Two-electron density-matrix bounds for the pentadienyl cation (C₅H₇⁺) with C2–C3 at 2.8 Å, (8e, 9o)

The model geometry is planar C2v, with these bond lengths in Å: C1–C2, C4–C5 1.36; C2–C3, C3–C4 1.40; C1–H1, C5–H7 1.08; C1–H2, C5–H6 1.08; C2–H3, C4–H5 1.08; C3–H4 1.09. Angles: C4–C3–C2 124°, C1–C2–C3 122°, H3–C2–C3 118°, H1–C1–C2 121°, H2–C1–C2 122°. Dihedrals: C4–C3–C2–C1 180°, H1–C1–C2–C3 180°. From there C2–C3 is set to 2.8 Å, the pieces moving rigidly. H is the Coulomb Hamiltonian of 8 electrons in the 9 natural orbitals of a ¹A′ CASSCF/6-31G solution, with 14 inner orbitals (14 a′) kept full. This finite model is defined by its integrals in double precision, and its lower bounds say nothing about the continuum.

Orbitals (Cs labels; main atomic weights):
1 (a′): σ(C4–C5); C5 2p 39%, C4 2p 39%
2 (a″): π(C3–C4, C4–C5); C4 2p 49%, C5 2p 29%
3 (a″): π(C1–C2); C2 2p 53%, C1 2p 47%
4 (a′): σ(C2–C3); C3 2p 47%, C2 2p 30%
5 (a′): σ*(C2–C3); C2 2p 45%, C3 2p 28%
6 (a″): π*(C1–C2); C1 2p 53%, C2 2p 47%
7 (a″): nonbonding π; C5 2p 53%, C3 2p 45%
8 (a″): π*(C3–C4, C4–C5); C4 2p 47%, C3 2p 32%
9 (a′): σ*(C4–C5); C4 2p 29%, C5 2p 28%, C4 2s 21%

The determinant Φ with occupations |222200000⟩ lies at −192.7883 hartree. E is H's lowest singlet eigenvalue, in millihartree (mEh) from there, and −E will be called the correlation energy. How closely does each positivity condition bound E, and what does it forbid?

Energy bounds are rounded outwards (lower ones down, upper ones up). The gaps and percentages that follow come from the printed numbers, and are rounded down where marked ≥.

⟨H⟩ is linear in the one- and two-electron density matrices (the moments), so its minimum under conditions that every state obeys is a lower bound, here certified in interval arithmetic. The minimizing moments are called the optimum. With annihilators a, occupations n = a†a and their total N, ⟨B†B⟩ ≥ 0 for any linear combination B of monomials aa (D), a†a† (Q) or a†a (G). For aaa (T1) or a†aa (T2), the three-electron terms cancel in ⟨B†B + BB†⟩ ≥ 0. The moments are spin-invariant, and obey the sum rules ⟨X(N − 8)⟩ = ⟨XS_z⟩ = 0 for X = 1 or a†a. So the 8 electrons form 10 singlet and 18 triplet pairs, and the 10 holes 15 and 30. The 906 distinct moments fill blocks of these sizes.
operators | A′ | A″
D, Q, spin 0 | 25 | 20
D, Q, spin 1 | 16 | 20
G, spin 0 | 41 | 40
G, spin 1 | 41 | 40
T1, spin 1/2 | 120 | 120
T1, spin 3/2 | 44 | 40
T2, spin 1/2 | 364 | 365
T2, spin 3/2 | 164 | 160

H couples Φ by V = 178 mEh to a function with occupations |222020000⟩ that lies Δ = 344 above it, so those two alone reach about Δ/2 − √(V² + Δ²/4) = −76. Full CI (2,676 ¹A′ functions) gives a state Ψ with the leading weights |222200000⟩ 0.752, |222020000⟩ 0.125, |220202000⟩ 0.041, |202200200⟩ 0.022, |221111000⟩ 0.010, |212110100⟩ 0.0087 and occupations 1.981, 1.905, 1.884, 1.694, 0.305, 0.115, 0.075, 0.023, 0.018. Ψ proves E ≤ −176.652 and is numerically exact, so a lower bound's gap to that is its own slack. Among cheaper upper bounds, CISD (121 functions) gives −152, CISDT (541 functions) gives −155 and CISDTQ (1,395 functions) gives −175.13.

In the ladder, Pauli caps each spin orbital at one electron. An eigenvalue is the least value of a condition's mean square over B with coefficients of norm 1, and the last column has those below −10⁻⁵ of the next two conditions, at each optimum.
conditions | E ≥ | gap | gap over −E | seconds | eigenvalues
D | −4795 | 4618.348 | 2614% | 0.6 | Q −3.0, G −12
D+Pauli | −3701 | 3524.348 | 1995% | 0.9 | Q −1.0, G −6.0
DQ | −1851 | 1674.348 | 948% | 0.9 | G −3.0, T1 −0.50
DG | −209.0 | 32.348 | 18% | 1 | Q −0.064, T1 −0.080
DQG | −204.0 | 27.348 | 15% | 1.2 | T1 −0.031, T2 −0.054
DQG+T1 | −188.59 | 11.938 | 6.8% | 2.7 | T2 −0.019
DQG+T2 | −178.584 | 1.932 | 1.1% | 22 | T1 −0.0041
DQG+T1+T2 | −178.077 | 1.425 | 0.81% | 25 | –

D alone lets orbital 1 [σ(C4–C5)] hold 3.98 electrons, and Pauli closes 24% of the D gap.

The D+Pauli optimum violates Q, for example on orbital 1 [σ(C4–C5)]. For B = a†₁↑a†₁↓, B†B = (1−n₁↑)(1−n₁↓) = 1 − n₁↑ − n₁↓ + n₁↑n₁↓ has the mean 0.004 in Ψ, but −0.989 in that optimum. In all, Q closes 52% of the D+Pauli gap. Imposing this inequality alone gives E ≥ −3095, or 33% of the gain from Q.

The DQ optimum violates G, for example on orbitals 2 [π(C3–C4, C4–C5)], 3 [π(C1–C2)] and 6 [π*(C1–C2)]. Take B₁ = a†₃↑a₂↓ and B₂ = a†₆↑a₂↓.
rounded mean of | Ψ | DQ
B₁†B₁ = n₂↓(1−n₃↑) = n₂↓ − n₂↓n₃↑ | 0.055 | −0.085
B₂†B₂ = n₂↓(1−n₆↑) = n₂↓ − n₂↓n₆↑ | 0.898 | −0.102
B₁†B₂ = −n₂↓a†₆↑a₃↑ | 0.000 | −0.541
The last column's −0.102 for B₂ is already impossible, and the cross term makes it worse. For B = B₁ + B₂, ⟨B†B⟩ = −0.085 − 0.102 − 2×0.541 = −1.269, against 0.953 in Ψ. In all, G closes 98% of the DQ gap. Imposing this 2×2 block alone gives E ≥ −1842, or 0.5% of the gain from G. All of G on these 3 orbitals gives E ≥ −1813, or 2.3% of that gain.

The DG optimum violates Q, for example on orbitals 3 [π(C1–C2)] and 6 [π*(C1–C2)]. Take B₁ = a†₆↑a†₆↓ and B₂ = a†₃↑a†₃↓.
rounded mean of | Ψ | DG
B₁†B₁ = (1−n₆↑)(1−n₆↓) = 1 − n₆↑ − n₆↓ + n₆↑n₆↓ | 0.936 | 0.943
B₂†B₂ = (1−n₃↑)(1−n₃↓) = 1 − n₃↑ − n₃↓ + n₃↑n₃↓ | 0.052 | 0.015
B₁†B₂ = a₆↓a₆↑a†₃↑a†₃↓ = a†₃↑a†₃↓a₆↓a₆↑ | −0.220 | −0.203
In the last column the cross term's size exceeds the Cauchy–Schwarz limit √(0.943×0.015) = 0.119. For B = B₁ + 4B₂, ⟨B†B⟩ = 0.943 + 16×0.015 − 8×0.203 = −0.441, against 0.008 in Ψ. In all, Q closes 15% of the DG gap. Imposing this 2×2 block alone gives E ≥ −207.7, or 26% of the gain from Q. All of Q on these 2 orbitals gives E ≥ −207.4, or 32% of that gain.

The DQG optimum violates T1, for example on orbitals 2 [π(C3–C4, C4–C5)], 7 [nonbonding π] and 8 [π*(C3–C4, C4–C5)]. For B = a₈↑a₇↑a₂↑ (braces are anticommutators), {B†, B} = n₂↑n₇↑n₈↑ + (1−n₂↑)(1−n₇↑)(1−n₈↑) = 1 − n₂↑ − n₇↑ − n₈↑ + n₂↑n₇↑ + n₂↑n₈↑ + n₇↑n₈↑ has the mean 0.003 in Ψ, but −0.012 in that optimum. In all, T1 closes 56% of the DQG gap. Imposing this inequality alone gives E ≥ −203.0, or 6.5% of the gain from T1. All of T1 on these 3 orbitals gives E ≥ −201.6, or 16% of that gain.

The DQG optimum violates T2, for example on orbitals 3 [π(C1–C2)], 4 [σ(C2–C3)] and 6 [π*(C1–C2)]. For B = a†₄↓a₆↑a₃↑, {B†, B} = n₃↑(1−n₄↓)n₆↑ + (1−n₃↑)n₄↓(1−n₆↑) = n₄↓ − n₃↑n₄↓ + n₃↑n₆↑ − n₄↓n₆↑ has the rounded mean 0.000 in Ψ, but −0.010 in that optimum. In all, T2 closes 93% of the DQG gap. Imposing this inequality alone gains next to nothing. All of T2 on these 3 orbitals gives E ≥ −203.8, or 0.8% of the gain from T2.

The DQG+T1 optimum violates T2, for example on orbitals 3 [π(C1–C2)], 4 [σ(C2–C3)], 5 [σ*(C2–C3)] and 6 [π*(C1–C2)]. Take B₁ = a†₆↓a₅↑a₃↓ and B₂ = a†₆↓a₆↑a₄↓.
rounded mean of | Ψ | DQG+T1
{B₁†, B₁} = n₃↓n₅↑(1−n₆↓) + (1−n₃↓)(1−n₅↑)n₆↓ = n₆↓ + n₃↓n₅↑ − n₃↓n₆↓ − n₅↑n₆↓ | 0.182 | 0.172
{B₂†, B₂} = n₄↓n₆↑(1−n₆↓) + (1−n₄↓)(1−n₆↑)n₆↓ | 0.007 | 0.004
{B₁†, B₂} = [(1−n₆↓) + n₆↓]a†₃↓a†₅↑a₆↑a₄↓ = a†₃↓a†₅↑a₆↑a₄↓ | −0.032 | −0.041
In the last column the cross term's size exceeds the Cauchy–Schwarz limit √(0.172×0.004) = 0.026. For B = B₁ + 3B₂, ⟨B†B + BB†⟩ = 0.172 + 9×0.004 − 6×0.041 = −0.038, against 0.053 in Ψ. In all, T2 closes 88% of the DQG+T1 gap. Imposing this 2×2 block alone gives E ≥ −188.40, or 1.8% of the gain from T2. All of T2 on these 4 orbitals gives E ≥ −187.63, or 9.1% of that gain.

The optima's moments, here and above, are uncertified. In this selection, n with no arrow counts both spins, and S is an orbital's spin.
rounded mean of | Ψ | DQG+T1+T2 | DQG+T1 | DQG | DQ
n₁ | 1.981 | 1.980 | 1.976 | 1.975 | 1.000
n₂ | 1.905 | 1.899 | 1.884 | 1.887 | 0.896
n₃ | 1.884 | 1.875 | 1.840 | 1.811 | 1.000
n₄ | 1.694 | 1.686 | 1.672 | 1.625 | 1.000
n₅ | 0.305 | 0.312 | 0.320 | 0.333 | 0.999
n₆ | 0.115 | 0.117 | 0.115 | 0.124 | 1.000
n₇ | 0.075 | 0.088 | 0.139 | 0.175 | 0.615
n₈ | 0.023 | 0.026 | 0.034 | 0.047 | 0.494
n₉ | 0.018 | 0.018 | 0.020 | 0.023 | 0.997
a†₅↑a†₅↓a₄↓a₄↑ | −0.341 | −0.337 | −0.331 | −0.343 | −0.021
a†₆↑a†₆↓a₃↓a₃↑ | −0.220 | −0.219 | −0.216 | −0.220 | 0.000
a†₇↑a†₇↓a₂↓a₂↑ | −0.162 | −0.162 | −0.161 | −0.176 | 0.000
S₅·S₆ | −0.008 | −0.009 | −0.014 | −0.008 | −0.002
S₃·S₄ | −0.008 | −0.009 | −0.014 | −0.043 | −0.002

So −178.077 ≤ E ≤ −176.652. CISD provably holds at least 152/204.0 ≥ 74.5% of the correlation energy by DQG, and 152/178.077 ≥ 85.3% by DQG+T1+T2.